Bottom of the lowest band, from local energies, in a centred rectangular lattice with plane group c2mm

A particle in the infinite continuum has H = −∇² + V, where

V = −0.4 C₁ + 0.3 C₂
C₁ = cos 2y
C₂ = cos x cos 3y

The coordinates are the phases bᵢ·r of the conventional cell's reciprocal basis, so ∇² = ∂x² + 0.5∂y², with energies in units of ħ²b₁²/2m. Reciprocal vectors G = (h, j) have integer entries with h + j even, and |G|² = h² + 0.5j². Bound the least energy E₀, which is measured from V's mean.

Bounds are rounded outwards (lower ones down, upper ones up). Percentages come from the printed numbers.

Term by term, V ≥ v = −(0.4×1 + 0.3×1) = −0.7. To improve on E₀ ≥ −0.7, write H = (∇ + ∇S)†·(∇ + ∇S) + ε, with S real and periodic. Here ε = V + ∇²S − |∇S|² is the local energy of exp(−S). The first term is nonnegative and annihilates exp(−S), so min ε ≤ E₀ ≤ max ε (Barta).

Build S from C₁ and C₂. Each symmetrized wave C below has −∇²C = tC, so its coefficient in ∇Cᵢ·∇Cⱼ is that in CᵢCⱼ times (tᵢ + tⱼ − t)/2.

wave | t | size at most
C₁ | 2 | 1
C₂ | 5.5 | 1
C₃ = cos x cos y | 1.5 | 1
C₄ = cos 2x | 4 | 1
C₅ = cos 4y | 8 | 1
C₆ = cos x cos 5y | 13.5 | 1
C₇ = cos 6y | 18 | 1
C₈ = cos 2x cos 6y | 22 | 1

C₁² = 1/2 + (1/2) C₅, so |∇C₁|² = 1 − C₅
C₁C₂ = (1/2) C₃ + (1/2) C₆, so ∇C₁·∇C₂ = (3/2) C₃ − (3/2) C₆
C₂² = 1/4 + (1/4) C₄ + (1/4) C₇ + (1/4) C₈, so |∇C₂|² = 11/8 + (7/8) C₄ − (7/8) C₇ − (11/8) C₈

For S = s₁C₁ + s₂C₂, ε has mean −s₁² − 1.375 s₂², and its terms include C₁ times −0.4 − 2 s₁ and C₂ times 0.3 − 5.5 s₂.

The coefficients −0.2 and 3/55 would make ∇²S cancel V. Tuned for a term-by-term estimate, S = −0.2 C₁ + 0.054 C₂ gives
ε = −0.0440095 + 0.003 C₂ + 0.0324 C₃ − 0.0025515 C₄ + 0.04 C₅ − 0.0324 C₆ + 0.0025515 C₇ + 0.0040095 C₈.
The waves add up to at most 0.11692 in size, so E₀ ≥ −0.1610.

Tuned for the true minimum, S = −0.19 C₁ + 0.042 C₂ gives
ε = −0.0385255 − 0.02 C₁ + 0.069 C₂ + 0.02394 C₃ − 0.0015435 C₄ + 0.0361 C₅ − 0.02394 C₆ + 0.0015435 C₇ + 0.0024255 C₈.
Subdivision proves −0.1160 ≤ ε ≤ 0.062 everywhere.

Since min ε is concave in S, it can be maximized numerically, and then proved by subdivision. The listed waves join S in order of their terms' sizes in the last ε above. The shortfall is measured from the upper end of −0.04364989 ≤ E₀ ≤ −0.04364988, which Ritz's method and a Schur complement give in 475 fully symmetric functions (the ground state is positive, so it has that symmetry).

waves in S | rounded coefficients of C₁, C₂ | E₀ ≥ | relative shortfall | time
C₁ and C₂ | −0.19, 0.043 | −0.1147 | 163% | 24 ms
+ C₃, C₅ | −0.19, 0.049 | −0.0724 | 66% | 30 ms
+ C₄, C₆, C₇, C₈ | −0.20, 0.053 | −0.0469 | 7.4% | 47 ms
+ 8 more from the previous row's ε | −0.20, 0.053 | −0.04376 | 0.25% | 0.1 s
+ 16 more from the previous row's ε | −0.20, 0.053 | −0.0436514 | 0.0035% | 0.3 s

The dual of the first row minimizes the energy over densities subject only to the uncertainty relation ⟨−∇²⟩ ≥ ⟨C₁⟩²/⟨1 − C₅⟩ and those for other mixtures of C₁ and C₂. These means are uncertified:

mean of | relaxed density | ground state
C₁ | 0.37 | 0.19
C₂ | −0.21 | −0.03
−∇² | 0.098 | 0.043

Second-order perturbation theory gives −0.4²×(1/2)/2 − 0.3²×(1/4)/5.5 ≈ −0.04409, which is provably too low, by about 1.0% of |E₀|.